A particle in a convex heptagon

The vertices are A(2, 0), B(4, 0), C(6, 1), D(5, 4), E(3, 6), F(0, 5) and G(0, 1). Bound the lowest eigenvalue λ of the continuum −∇² with hard walls.

Bounds are rounded outwards (lower ones down, upper ones up), and mean energies are rounded up. Gaps and errors come from the printed bounds.

Each side has a linear function d that vanishes on it, and a point's distance from it is d/|∇d|.

side | function | length | value at (3, 3) | length/distance
AB | d₁ = y | 2 | 3 | 2/3
BC | d₂ = 2y + 4 − x | √5 | 7 | 5/7
CD | d₃ = 19 − 3x − y | √10 | 7 | 10/7
DE | d₄ = 9 − x − y | 2√2 | 3 | 4/3
EF | d₅ = x + 15 − 3y | √10 | 9 | 10/9
FG | d₆ = x | 4 | 3 | 4/3
GA | d₇ = x + 2y − 2 | √5 | 7 | 5/7

The area is S = 27, the perimeter P = 19.625, and the last column adds up to Q = 7.3016. As d₁ + d₄ + d₆ = 9, the inradius is R ≤ 9/(1 + √2 + 1) ≤ 2.637. With j = 2.4048255… the first zero of J₀, the classical inequalities for convex regions give:

name | inequality | bound
Hersch | λ ≥ (π/2R)² | 0.3548
Makai | λ ≥ (πP/4S)² | 0.3258
Faber–Krahn | λ ≥ πj²/S | 0.6729
Pólya–Szegő | λ ≤ j²Q/2S | 0.7820
Pólya | λ ≤ (πP/2S)² | 1.304

Next, |∇ψ|² = (1/10)(∂xψ − 3∂yψ)² + (1/10)(3∂xψ + ∂yψ)². The longest chords in these directions are (19/10)×(1, −3) (between B and (21/10, 57/10)) and (9/5)×(3, 1) (between G and (27/5, 14/5)). On a chord t×v, the squared derivative along v costs at least π²/t², so λ ≥ π²(10/361 + 5/162) ≥ 0.5780.

Barta's bound is the infimum of −∇²φ/φ for a positive φ. With φ = d₁^0.15 d₂^0.8 d₃^0.45 d₄^0.6 d₅^0.75 d₆^0.75 d₇^0.6 that ratio is

0.1275/d₁² + 0.8/d₂² + 2.475/d₃² + 0.48/d₄² + 1.875/d₅² + 0.1875/d₆² + 1.2/d₇² − 0.48/(d₁d₂) + 0.135/(d₁d₃) + 0.18/(d₁d₄) + 0.675/(d₁d₅) − 0.36/(d₁d₇) − 0.72/(d₂d₃) + 0.96/(d₂d₄) + 8.4/(d₂d₅) + 1.2/(d₂d₆) − 2.88/(d₂d₇) − 2.16/(d₃d₄) + 2.025/(d₃d₆) + 2.7/(d₃d₇) − 1.8/(d₄d₅) + 0.9/(d₄d₆) + 2.16/(d₄d₇) − 1.125/(d₅d₆) + 4.5/(d₅d₇) − 0.9/(d₆d₇).

Exact Bernstein coefficients on 19 triangles show it to be at least 0.527. At (2.6, 2.3), where d = (2.3, 6, 8.9, 4.1, 10.7, 2.6, 5.2), it is 0.5291. This bound is below Faber–Krahn's.

Crouzeix–Raviart elements prove λ₂ ≥ 1.62, so Temple's bound is mean − variance/(1.62 − mean). The trial states are d₁d₂d₃d₄d₅d₆d₇ times a polynomial. The mean energy and variance below belong to the polynomial that is best for Temple, and Rayleigh's upper bound has its own.

degree | terms | mean | variance | Temple | Rayleigh | gap/Rayleigh | time
0 | 1 | 0.8238 | 0.28322 | 0.4680 | 0.8238 | 43% | 6 ms
1 | 3 | 0.8477 | 0.289 | 0.4734 | 0.7740 | 39% | 7 ms
2 | 6 | 0.8962 | 0.2722 | 0.5201 | 0.7376 | 29% | 9 ms
4 | 15 | 0.9278 | 0.2353 | 0.5878 | 0.7164 | 18% | 10 ms
6 | 28 | 0.9412 | 0.2185 | 0.6193 | 0.7097 | 13% | 30 ms
8 | 45 | 0.9461 | 0.2082 | 0.6371 | 0.7073 | 9.9% | 40 ms

Lehmann–Goerisch with 951 quintic finite-element functions gives 0.7055515 ≤ λ ≤ 0.7055520. Measured from the latter, Temple's error at degree 8 is about 39 times Rayleigh's. At D, with 153.4°, ψ grows as r^1.17, but these polynomials as r².